Lower bounds from smaller clusters, for charges (+4, −3, −3, +3) of masses (5, 2, 2, 1)

Four point charges move in continuous three-dimensional space, with H = Σ pᵢ²/2mᵢ + Σᵢ<ⱼ qᵢqⱼ/rᵢⱼ and ħ = 1. Particles 1 to 4 have charges +4, −3, −3, +3 and masses 5, 2, 2, 1. E is the bottom of the spectrum, at zero total momentum, with identical particles symmetric in space. Labels such as 12 name groups of particles. Bound E by splitting H.

Bounds are rounded outwards (lower ones down, upper ones up). Gaps, and percentages of them, come from the printed numbers.

If H is split into pieces, E is at least the sum of their ground energies. An attraction −g/r with kinetic energy νk²/2, where the momentum k is conjugate to the separation, has the ground energy −g²/(2ν). An isolated pair has ν = 1/mᵢ + 1/mⱼ:
attracting pairs | g | ν | energy alone
12, 13 | 12 | 0.7 | −720/7
24, 34 | 9 | 1.5 | −27

Drop the repulsions (14, 23) and divide each particle's kinetic energy equally among its attractions. Rounded down, the pairs get ν₁₂ = ν₁₃ = 0.35; ν₂₄ = ν₃₄ = 0.75, so E ≥ −½[2 × 144/0.35 + 2 × 81/0.75] ≥ −519.43. Better, particle 1 gives 0.5 to 12 and 0.5 to 13; 2 gives all to 12; 3 gives all to 13; 4 gives 0.5 to 24 and 0.5 to 34. Then ν₁₂ = ν₁₃ = 0.6; ν₂₄ = ν₃₄ = 0.5, and E ≥ −½[2 × 144/0.6 + 2 × 81/0.5] = −402.00.

At zero total momentum p₁ can be eliminated, and any combination Σcₙpₙ with cⱼ − cᵢ = 1 (and c₁ = 0) is conjugate to the separation of i and j. A semidefinite program picks
k₁₂ = p₂ + 0.176p₃ + 0.386p₄, ν₁₂ = 0.638
k₁₃ = 0.176p₂ + p₃ + 0.386p₄, ν₁₃ = 0.638
k₂₄ = −0.213p₂ + 0.073p₃ + 0.787p₄, ν₂₄ = 0.813
k₃₄ = 0.073p₂ − 0.213p₃ + 0.787p₄, ν₃₄ = 0.813
To three decimals, Σνk² is 0.699p₂² + 0.699p₃² + 1.197p₄² + 0.399p₂·p₃ + 0.4p₂·p₄ + 0.4p₃·p₄, and twice the kinetic energy is 0.7p₂² + 0.7p₃² + 1.2p₄² + 0.4p₂·p₃ + 0.4p₂·p₄ + 0.4p₃·p₄. Unrounded, the latter minus the former is positive semidefinite. So E ≥ −½[2 × 144/0.638 + 2 × 81/0.813] ≥ −325.34.

A triple can also keep part of a repulsion. Each takes a positive part of the kinetic form, which fixes its three ν (rounded here, with their shares of the isolated values; the rest of each is spent in triples that lack that pair). Its energy is at least inf (hφ)/φ for its Hamiltonian h and any φ > 0 (Barta). Here log φ is a polynomial of 255 terms in compactified distances, and Bernstein expansions verify the infimum. With optimized shares:
123: potential −8.04/r₁₂ − 8.04/r₁₃ + 8.64/r₂₃, with ν₁₂ = 0.4261 (61%), ν₁₃ = 0.4261 (61%), ν₂₃ = 0.3754 (38%). Its pair 12 alone would have −75.85, and the triple is above −77.215.
124 (and likewise 134): potential −3.96/r₁₂ − 8.19/r₂₄ + 6/r₁₄, with ν₁₂ = 0.2700 (39%), ν₂₄ = 0.9438 (63%), ν₁₄ = 0.3504 (29%). Its pair 24 alone would have −35.54, and the triple is above −35.902.
234: potential −0.81/r₂₄ − 0.81/r₃₄ + 0.36/r₂₃, with ν₂₄ = 0.1813 (12%), ν₃₄ = 0.1813 (12%), ν₂₃ < 0.0001. Its pair 24 alone would have −1.809, and the triple is above −3.640.
So E ≥ −77.215 − 2 × 35.902 − 3.640 ≥ −152.66.

From above, 200 correlated Gaussians give E ≤ −141.28, in ball arithmetic. Relative to that energy:
pieces | E ≥ | gap | seconds
pairs, equal shares | −519.43 | 268% | –
pairs, tuned shares | −402.00 | 185% | –
pairs, mixed momenta | −325.34 | 130% | 0.02
triples | −152.66 | 8.1% | 58
Thus −152.66 ≤ E ≤ −141.28, from the row for triples. Triples close 94% of the gap that pairs leave.

The rest is uncertified. The triples' own trial energies add up to −150.92, so up to about 15% of their gap comes from bounding them, and the rest from the splitting. With the repulsions dropped, the best triples would give about −319. In the Gaussian state the repulsion is 47.9 (14) and 61.8 (23), or 60% of the pairs' gap of 184.06. Each triple's mean in that state exceeds its bound. The last column is the loss, relative to |E|, of the best splitting without that triple and its copies.
triple | mean | excess, over all copies | loss without it
123 | −73.441 | 3.774 | 45%
124 (×2) | −32.693 | 6.418 | 51%
234 | −2.461 | 1.179 | under 0.5%

The relaxations' optimal ⟨1/r⟩, beside the Gaussian state's:
pairs | coupling | pairs' optimum | triples' optimum | Gaussians
12, 13 | −12 | 18.8 | 12 | 13.0
14 | +12 | dropped | 3.7 | 3.99
23 | +9 | dropped | 5.0 | 6.87
24, 34 | −9 | 11.1 | 5.5 | 4.51